Contact forces on a line: energy bounds for AAB, AAAB, AAAAB and AAAAAB with masses 4 : 3

Particles on a continuous line, at zero total momentum, have H = Σpᵢ²/2mᵢ − Σgᵢⱼ δ(xᵢ − xⱼ), with ħ = 1, masses m_A = 4 and m_B = 3, and couplings g_AA = 3 and g_AB = 1. Like particles are bosons. Bound the bottom E of the spectrum of AAB, AAAB, AAAAB and AAAAAB, and test its stability.

Bounds given as decimals are rounded outwards (lower ones down, upper ones up), and decimal values of ε down. Percentages come from the printed numbers.

Pairs. If the kinetic energy is shared out as Σaᵢⱼpᵢⱼ², with pᵢⱼ conjugate to xᵢ − xⱼ, each attractive pair contributes at least −g²/4a. With μ the reduced mass, the naive a = 1/[2μ(N − 1)], for N particles, drops the pairs' overall motion, and Hall and Post's a = (mᵢ + mⱼ)/(2μΣm) does not. Their optimized version also mixes spectators' momenta into each pᵢⱼ (particles are numbered alphabetically). Percentages are gaps to the best upper bound, relative to its size.
For AAB, the attractive pairs AA and AB get a = (1/8, 7/48) and E ≥ −18 + 2 × (−12/7) = −150/7 (74%), or a = (2/11, 49/264) and E ≥ −99/8 + 2 × (−66/49) ≥ −15.07 (23%). With p₁₂ = (p₁ − p₂)/2 and p₁₃ = (p₁ − p₃)/2 + (1/3)p₂, the shares can be a = (0.24242, 0.13636), rounded down, and E ≥ −12.95 (5.3%).
For AAAB, the attractive pairs AA and AB get a = (1/12, 7/72) and E ≥ 3 × (−27) + 3 × (−18/7) = −621/7 (105%), or a = (2/15, 49/360) and E ≥ 3 × (−135/8) + 3 × (−90/49) ≥ −56.14 (30%). With p₁₂ = (p₁ − p₂)/2 and p₁₄ = (p₁ − p₄)/2 + (1/3)(p₂ + p₃), the shares can be a = (0.1634, 0.08789), rounded down, and E ≥ −49.85 (15%).
For AAAAB, the attractive pairs AA and AB get a = (1/16, 7/96) and E ≥ 6 × (−36) + 4 × (−24/7) = −1608/7 (123%), or a = (2/19, 49/456) and E ≥ 6 × (−171/8) + 4 × (−114/49) ≥ −137.6 (34%). With p₁₂ = (p₁ − p₂)/2 and p₁₅ = (p₁ − p₅)/2 + (1/3)(p₂ + p₃ + p₄), the shares can be a = (0.1232, 0.06462), rounded down, and E ≥ −125.1 (21%).
For AAAAAB, the attractive pairs AA and AB get a = (1/20, 7/120) and E ≥ 10 × (−45) + 5 × (−30/7) = −3300/7 (135%), or a = (2/23, 49/552) and E ≥ 10 × (−207/8) + 5 × (−138/49) ≥ −272.9 (36%). With p₁₂ = (p₁ − p₂)/2 and p₁₆ = (p₁ − p₆)/2 + (1/3)(p₂ + p₃ + p₄ + p₅), the shares can be a = (0.09886, 0.05103), rounded down, and E ≥ −252.1 (26%).

Orderings. Cut space into the orderings of the particles, and split each contact's g into shares y and y′ for the two orderings that meet there. In one ordering, give the particles numbers u that step up by y from left to right. Completing the squares |∂ᵢΨ + 2mᵢuᵢΨ|², with Σmu shifted to 0, absorbs those shares and leaves the energy ε = −2[Σmu² − (Σmu)²/Σm], so E ≥ min ε. One choice is y = g/2. Another is Barta's, 2mᵢuᵢ = −∂ᵢ ln ψ for ψ = exp(−Σκᵢⱼ|xᵢ − xⱼ|) with κ = μg, and then ε is ψ's local energy. Mirror images are counted together.
For AAB, κ = 6 (AA) and 12/7 (AB).
ordering | ε for y = g/2 | 2mu from ψ | its ε
AAB | −174/11 | −54/7, 30/7, 24/7 | −573/49
ABA | −4 | −54/7, 0, 54/7 | −729/49
Halving is limited by AAB, where u = (0, 3/2, 2) and E ≥ −2[21 − 12²/11] = −174/11 (29%). Barta's choice is limited by ABA, and gives E ≥ −729/49 (21%).
For AAAB, κ = 6 (AA) and 12/7 (AB).
ordering | ε for y = g/2 | 2mu from ψ | its ε
AAAB | −276/5 | −96/7, −12/7, 72/7, 36/7 | −2034/49
AABA | −412/15 | −96/7, −12/7, 12/7, 96/7 | −2346/49
Halving is limited by AAAB, where u = (0, 3/2, 3, 7/2) and E ≥ −2[327/4 − (57/2)²/15] = −276/5 (27%). Barta's choice is limited by AABA, and gives E ≥ −2346/49 (10%).
For AAAAB, κ = 6 (AA) and 12/7 (AB).
ordering | ε for y = g/2 | 2mu from ψ | its ε
AAAAB | −2436/19 | −138/7, −54/7, 30/7, 114/7, 48/7 | −4866/49
AAABA | −1578/19 | −138/7, −54/7, 30/7, 24/7, 138/7 | −762/7
AABAA | −68 | −138/7, −54/7, 0, 54/7, 138/7 | −5490/49
Halving is limited by AAAAB, where u = (0, 3/2, 3, 9/2, 5) and E ≥ −2[201 − 51²/19] = −2436/19 (24%). Barta's choice is limited by AABAA, and gives E ≥ −5490/49 (8.8%).
For AAAAAB, κ = 6 (AA) and 12/7 (AB).
ordering | ε for y = g/2 | 2mu from ψ | its ε
AAAAAB | −5610/23 | −180/7, −96/7, −12/7, 72/7, 156/7, 60/7 | −9510/49
AAAABA | −4154/23 | −180/7, −96/7, −12/7, 72/7, 36/7, 180/7 | −10134/49
AAABAA | −3426/23 | −180/7, −96/7, −12/7, 12/7, 96/7, 180/7 | −10446/49
Halving is limited by AAAAAB, where u = (0, 3/2, 3, 9/2, 6, 13/2) and E ≥ −2[1587/4 − (159/2)²/23] = −5610/23 (22%). Barta's choice is limited by AAABAA, and gives E ≥ −10446/49 (6.5%).

Best shares. Maximizing min ε, with y + y′ ≥ g at each contact, is a convex problem, whose solution is rounded here. The last column compares its multipliers with the orderings' probabilities in the best one-term trial state, each rounded so that they add up to 1. For AAB:
ordering | y | ε | probability
AAB | 1.5, 0.122 | −12.32 | 0.787 / 0.806
ABA | 0.878, 0.878 | −12.34 | 0.213 / 0.194
So E ≥ −12.34, and with six decimals in y, E ≥ −12.322 (0.19%, 0.05 s).
For AAAB:
ordering | y | ε | probability
AAAB | 1.5, 1.5, −0.259 | −43.40 | 0.681 / 0.707
AABA | 1.5, 0.5, 1.259 | −43.40 | 0.319 / 0.293
So E ≥ −43.40, and with six decimals in y, E ≥ −43.394 (0.12%, <0.01 s).
For AAAAB:
ordering | y | ε | probability
AAAAB | 1.5, 1.5, 1.5, −0.64 | −103.1 | 0.614 / 0.639
AAABA | 1.5, 1.5, 0.12, 1.64 | −103.1 | 0.269 / 0.253
AABAA | 1.5, 0.88, 0.88, 1.5 | −103.1 | 0.117 / 0.108
So E ≥ −103.1, and with six decimals in y, E ≥ −103.073 (0.084%, 0.01 s).
For AAAAAB:
ordering | y | ε | probability
AAAAAB | 1.5, 1.5, 1.5, 1.5, −1.025 | −200.4 | 0.567 / 0.588
AAAABA | 1.5, 1.5, 1.5, −0.262, 2.025 | −200.4 | 0.239 / 0.226
AAABAA | 1.5, 1.5, 0.5, 1.262, 1.5 | −200.4 | 0.194 / 0.186
So E ≥ −200.4, and with six decimals in y, E ≥ −200.36 (0.060%, 0.02 s).

Upper bounds. The state exp(−Σ c × gap between neighbours) is continuous if each rate c depends only on the two groups that the gap separates, and an ordering then has weight Π1/c, as does its mirror image.
For AAB, ψ has c = 54/7 (A|AB) and 24/7 (B|AA), and the weighted mean of its ε gives E ≤ −135/11. Rates (7.7, 3.7) give −12.292, and a sum of six such terms gives −12.299 (0.2 s).
For AAAB, ψ has c = 96/7 (A|AAB), 36/7 (B|AAA) and 108/7 (AA|AB), and the weighted mean of its ε gives E ≤ −3330/77. Rates (14, 5.8, 16) give −43.296, and a sum of six such terms gives −43.340 (0.5 s).
For AAAAB, ψ has c = 138/7 (A|AAAB), 48/7 (B|AAAA), 192/7 (AA|AAB) and 162/7 (AB|AAA), and the weighted mean of its ε gives E ≤ −7914/77. Rates (20, 7.9, 28, 24) give −102.929, and a sum of six such terms gives −102.986 (0.9 s).
For AAAAAB, ψ has c = 180/7 (A|AAAAB), 60/7 (B|AAAAA), 276/7 (AA|AAAB), 216/7 (AB|AAAA) and 288/7 (AAA|AAB), and the weighted mean of its ε gives E ≤ −15390/77. Rates (26, 10, 39, 32, 41) give −200.00, and a sum of six such terms gives −200.24 (2.0 s).

Result. The same method bounds the fragments, whose energies are the break-up thresholds. For AAB, −12.322 ≤ E ≤ −12.299. The thresholds obey E(AA) ≥ −9 and E(AB) ≥ −6/7, so AAB is stable by at least 3.2. For AAAB, −43.394 ≤ E ≤ −43.340. The thresholds obey E(AAA) ≥ −36.000, E(AAB) ≥ −12.322 and E(AB) + E(AA) ≥ −9.858, so AAAB is stable by at least 7.3. For AAAAB, −103.073 ≤ E ≤ −102.986. The thresholds obey E(AAAA) ≥ −90.000, E(AAAB) ≥ −43.394, E(AAA) + E(AB) ≥ −36.858 and E(AAB) + E(AA) ≥ −21.322, so AAAAB is stable by at least 12. For AAAAAB, −200.36 ≤ E ≤ −200.24. The thresholds obey E(AAAAA) ≥ −180.00, E(AAAAB) ≥ −103.08, E(AAAA) + E(AB) ≥ −90.86 and E(AAAB) + E(AA) ≥ −52.40, and the rest are no lower than the last, so AAAAAB is stable by at least 20.